⁷⁵Ni in the p3/2–f5/2–p1/2–g9/2 shell model with a Gaussian force, spin 5/2

⁷⁵Ni is modelled as 19 neutrons outside an inert ⁵⁶Ni core, in the finite basis of the orbits 1p3/2, 0f5/2, 1p1/2 and 0g9/2 at ε = 0, 0.8, 1.1 and 3.5 MeV. They interact only through the force v exp(−r₁₂²/(0.6 b)²), for oscillator orbitals of length b, with v = −48 MeV in spin singlets and −12 MeV in triplets. Bound E, the lowest of the 26 levels with spin I = 5/2 and either parity.

Bounds are rounded outwards (lower ones down, upper ones up). Gaps come from the printed numbers.

Some diagonal elements of the interaction V, in MeV:
f5/2–f5/2, J = 0, 2, 4: −1.16, −0.34, −0.16
f5/2–p1/2, J = 2, 3: −0.37, −0.06
f5/2–g9/2, J = 2…7: −0.18, −0.18, −0.06, −0.24, −0.04, −0.69
p1/2–p1/2, J = 0: −0.58
p1/2–g9/2, J = 4, 5: −0.06, −0.28
g9/2–g9/2, J = 0, 2, 4, 6, 8: −1.32, −0.46, −0.24, −0.17, −0.12
Between J = 0 pairs in p3/2, f5/2, p1/2, g9/2, V ≈ [−1.07, −0.44, −0.70, −0.58; −0.44, −1.16, −0.33, −0.96; −0.70, −0.33, −0.58, −0.39; −0.58, −0.96, −0.39, −1.32].

Average over all determinants of (p3/2)⁴ (f5/2)⁶ (p1/2)² (g9/2)⁷. Pair counts times means of the unrounded V are 6·(−0.4538) for p3/2–p3/2, 24·(−0.2087) for p3/2–f5/2, 8·(−0.3926) for p3/2–p1/2, 28·(−0.1669) for p3/2–g9/2, 15·(−0.2880) for f5/2–f5/2, 12·(−0.1927) for f5/2–p1/2, 42·(−0.2683) for f5/2–g9/2, 1·(−0.5761) for p1/2–p1/2, 14·(−0.1788) for p1/2–g9/2 and 21·(−0.2212) for g9/2–g9/2. With Σε = 31.5, this centroid, taken without regard to spin, is −9.67.

H is the sum over 171 pairs of V + (ε₁ + ε₂)/18, whose lowest eigenvalues are at least −2.659 (J = 0⁺), −1.087 (J = 2⁺), −0.851 (J = 0⁺), −0.480 (J = 4⁺) and −0.458 (J = 2⁺). So E ≥ 171·(−2.659) ≥ −454.69. By Sasaki's bound one pair state holds at most (19 − 1)/2 = 9 pairs, so filling the multiplets gives E ≥ 9·(−2.659) + 45·(−1.087) + 9·(−0.851) + 81·(−0.480) + 27·(−0.458) ≥ −131.76.

Minimizing ⟨H⟩ over two-body density matrices that obey necessary conditions gives a lower bound. Coupled to good angular momentum, the matrix has 65 entries, with ⟨I²⟩ = 35/4 (which fixes the spin only on average). D, Q and G require ⟨O†O⟩ ≥ 0 for O = aa, a†a† and a†a, and T1 and T2 require ⟨O†O + OO†⟩ ≥ 0 for a†a†a† and a†a†a, in blocks labelled by the rank and parity of O. Where a row's optimum clearly violates a block not yet imposed, one is named.
conditions | blocks, largest size | E ≥ | gap | violated eigenvalue | time
D | 13, 6 | −306.11 | 10470% | G(1⁺): −29 | 30 ms
DQ | 26, 6 | −12.48 | 94% | G(3⁺): −0.16 | 40 ms
DG | 29, 9 | −11.57 | 62% | Q(4⁺): −0.23 | 70 ms
DQG | 42, 9 | −11.35 | 54% | T2(5/2⁺): −0.015 | 80 ms
+T1 | 63, 16 | −11.35 | 54% | T2(5/2⁺): −0.015 | 0.2 s
+T2 | 88, 50 | −11.30 | 52% | – | 0.9 s
From above, diagonalization in the better parity sector (69 states, 70 ms) gives −9.82. So −11.30 ≤ E ≤ −9.82 MeV, with the lower bound from the +T2 row, whose own certificate isn't printed. Gaps to that upper bound are shares of 2.83 MeV, the depth of V's lowest eigenvalue.

In the trial state, the DQG certificate's squares make up its gap of 1.53 MeV (G 99%, Q 1%). Of its 16 G blocks, these matter most. Listed, from unrounded values, are the lowest eigenvalue at the DQ optimum, the MeV lost if the block is dropped, its squares' value in the trial state, and the main transitions in its leading square.
block | eigenvalue | loss | value | transitions
(3⁺) | −0.16 | 0.068 | 0.54 | 57% f5/2→f5/2, 28% p3/2→p3/2, 6% f5/2→p1/2
(2⁻) | −0.03 | 0.018 | 0.04 | 97% g9/2→f5/2
(1⁺) | −0.03 | 0.014 | 0.01 | 48% f5/2→f5/2, 17% p3/2→p3/2, 9% f5/2→p3/2
(5⁺) | −0.11 | 0.0081 | 0.85 | 92% g9/2→g9/2, 8% f5/2→f5/2
(4⁻) | −0.03 | 0.0052 | 0.04 | 39% g9/2→p1/2, 38% g9/2→f5/2, 21% g9/2→p3/2

The orbits' occupations (uncertified), and the number of pairs in the fullest J = 0 state:
optimum | p3/2 | f5/2 | p1/2 | g9/2 | pairs
DQ | 3.93 | 5.85 | 1.95 | 7.27 | 2.46
DQG | 3.98 | 5.94 | 1.98 | 7.10 | 1.76
+T1 | 3.98 | 5.94 | 1.98 | 7.10 | 1.76
+T2 | 3.98 | 5.94 | 1.99 | 7.09 | 1.72
diagonalization | 4.00 | 5.99 | 2.00 | 7.01 | 1.00

The lowest level of each of these spins, with the same H, has these two lower bounds and upper bound:
I | DQG | +T2 | E ≤
1/2 | −11.43 | −11.42 | −8.05
3/2 | −11.40 | −11.38 | −9.68
5/2 | −11.35 | −11.30 | −9.82
7/2 | −11.28 | −11.19 | −9.99
9/2 | −11.18 | −11.05 | −10.68
11/2 | −11.05 | −10.88 | −9.72
13/2 | −10.85 | −10.67 | −9.76
These figures can't order I = 1/2, 3/2, 5/2, 7/2 or 11/2 against I = 9/2. Above the I = 9/2 level, I = 13/2 lies at 0.01 to 1.29 MeV.